Intermediate Hamiltonians for a harmonic trap with a Gaussian dimple

In the continuum in three dimensions, H = −½∇² + V(r) (ħ = 1, unit mass), with V(r) = r²/2 − e^(−2r²). Bound the lowest level E with ℓ = 0 and with ℓ = 1, by splitting off a solvable harmonic Hamiltonian H₀ and projecting the rest on N functions. Errors, in brackets, are relative to the kinetic energy.

Bounds are rounded outwards (lower ones down, upper ones up). Errors come from the printed numbers.

Write H = H₀ + W with W > 0. By Cauchy–Schwarz, W ≥ Σ|i⟩(B⁻¹)ᵢⱼ⟨j| for any N functions, where Bᵢⱼ = ⟨i|1/W|j⟩. Bazley takes H₀'s lowest eigenstates, so the levels are bounded below by those of an N×N matrix, but capped at the first level of H₀ that is left out. Ritz's upper bound uses ⟨i|W|j⟩ in place of B⁻¹. Integrals and eigenvalues are enclosed in interval arithmetic, and errors are measured from the middle of a validated node count's interval. The tables give that matrix's lowest eigenvalue, the cap, and the resulting bounds.

For ℓ = 0, 1.289053 < E < 1.289054, with a kinetic energy near 0.865, and the next level is between 3.35062 and 3.35063, with a kinetic energy near 1.79. The base potential 0.5r² − 1.25 leaves W = 1.25 − e^(−2r²). H₀'s levels begin 1/4, 9/4 and 4.25, and its first two reduced radial functions are r e^(−r²/2) and (1 − 2r²/3)r e^(−r²/2). In the first, ⟨1/W⟩ ≈ 1.02409, whose inverse 0.976477 replaces ⟨W⟩ = 5/4 − √3/9 ≈ 1.05755. For N = 2, with normalized functions, B ≈ [[1.02409, 0.205600], [0.205600, 1.00806]] and B⁻¹ ≈ [[1.01817, −0.207661], [−0.207661, 1.03436]].
N | matrix's lowest | cap | lower | Ritz | lower, next level
1 | 1.2265 | 9/4 | 1.226 (7.3%) | 1.308 (2.2%) | 2.25 (61%)
2 | 1.2470 | 4.25 | 1.247 (4.9%) | 1.2956 (0.76%) | 3.305 (2.5%)
3 | 1.2656 | 6.25 | 1.265 (2.8%) | 1.2917 (0.31%) | 3.316 (1.9%)
4 | 1.2767 | 8.25 | 1.276 (1.5%) | 1.2902 (0.13%) | 3.328 (1.3%)
6 | 1.28579 | 49/4 | 1.2857 (0.39%) | 1.28926 (0.024%) | 3.3428 (0.44%)

Lowering the base to 0.5r² − 4.2 makes W more nearly constant, but lowers the caps. In its lowest state, ⟨1/W⟩ ≈ 0.250420, whose inverse 3.99329 replaces ⟨W⟩ = 4.2 − √3/9 ≈ 4.00755. For N = 2, with normalized functions, B ≈ [[0.250420, 0.0103106], [0.0103106, 0.248024]] and B⁻¹ ≈ [[4.00014, −0.166290], [−0.166290, 4.03878]].
N | matrix's lowest | cap | lower | Ritz | lower, next level
1 | 1.29329 | −0.7 | −0.70 (230%) | 1.308 (2.2%) | −0.70 (226%)
2 | 1.28666 | 1.3 | 1.2866 (0.28%) | 1.2956 (0.76%) | 1.30 (115%)
3 | 1.28667 | 3.3 | 1.2866 (0.28%) | 1.2917 (0.31%) | 3.300 (2.8%)
4 | 1.28748 | 5.3 | 1.2874 (0.19%) | 1.2902 (0.13%) | 3.3483 (0.13%)
6 | 1.288542 | 9.3 | 1.28854 (0.059%) | 1.28926 (0.024%) | 3.3495 (0.063%)
The cap sets the lower bound on E at N = 1.
The lowered base gives the better lower bound on E at N = 2, 3, 4 and 6.

For ℓ = 1, 2.4317069 < E < 2.4317070, with a kinetic energy near 1.31, and the next level is between 4.418874 and 4.418875, with a kinetic energy near 2.30. With the base 0.5r² − 1.25, H₀'s levels begin 5/4, 3.25 and 5.25, and its first two reduced radial functions are r²e^(−r²/2) and (1 − 2r²/5)r²e^(−r²/2). In the first, ⟨1/W⟩ ≈ 0.856218, whose inverse 1.16793 replaces ⟨W⟩ = 5/4 − √3/27 ≈ 1.18585. For N = 2, with normalized functions, B ≈ [[0.856218, 0.0632223], [0.0632223, 0.876947]] and B⁻¹ ≈ [[1.17418, −0.0846507], [−0.0846507, 1.14642]].
N | matrix's lowest | cap | lower | Ritz | lower, next level
1 | 2.4179 | 3.25 | 2.417 (1.1%) | 2.4359 (0.32%) | 3.25 (51%)
2 | 2.4206 | 5.25 | 2.420 (0.89%) | 2.4336 (0.14%) | 4.400 (0.82%)
3 | 2.42426 | 7.25 | 2.4242 (0.57%) | 2.43259 (0.067%) | 4.403 (0.69%)
4 | 2.42715 | 9.25 | 2.4271 (0.35%) | 2.43213 (0.032%) | 4.407 (0.52%)
6 | 2.43020 | 53/4 | 2.4302 (0.12%) | 2.431806 (0.0076%) | 4.4143 (0.20%)

Lowering the base to 0.5r² − 4.2 makes W more nearly constant, but lowers the caps. In its lowest state, ⟨1/W⟩ ≈ 0.2420018, whose inverse 4.132201 replaces ⟨W⟩ = 4.2 − √3/27 ≈ 4.13585. For N = 2, with normalized functions, B ≈ [[0.2420018, 0.004177549], [0.004177549, 0.2429894]] and B⁻¹ ≈ [[4.133427, −0.07106316], [−0.07106316, 4.116628]].
N | matrix's lowest | cap | lower | Ritz | lower, next level
1 | 2.432201 | 0.3 | 0.30 (163%) | 2.4359 (0.32%) | 0.30 (179%)
2 | 2.430884 | 2.3 | 2.30 (10%) | 2.4336 (0.14%) | 2.30 (92%)
3 | 2.430851 | 4.3 | 2.43085 (0.065%) | 2.43259 (0.067%) | 4.30 (5.2%)
4 | 2.431076 | 6.3 | 2.43107 (0.049%) | 2.43213 (0.032%) | 4.4175 (0.060%)
6 | 2.431458 | 10.3 | 2.43145 (0.020%) | 2.431806 (0.0076%) | 4.41818 (0.030%)
The cap sets the lower bound on E at N = 1 and 2.
The lowered base gives the better lower bound on E at N = 3, 4 and 6.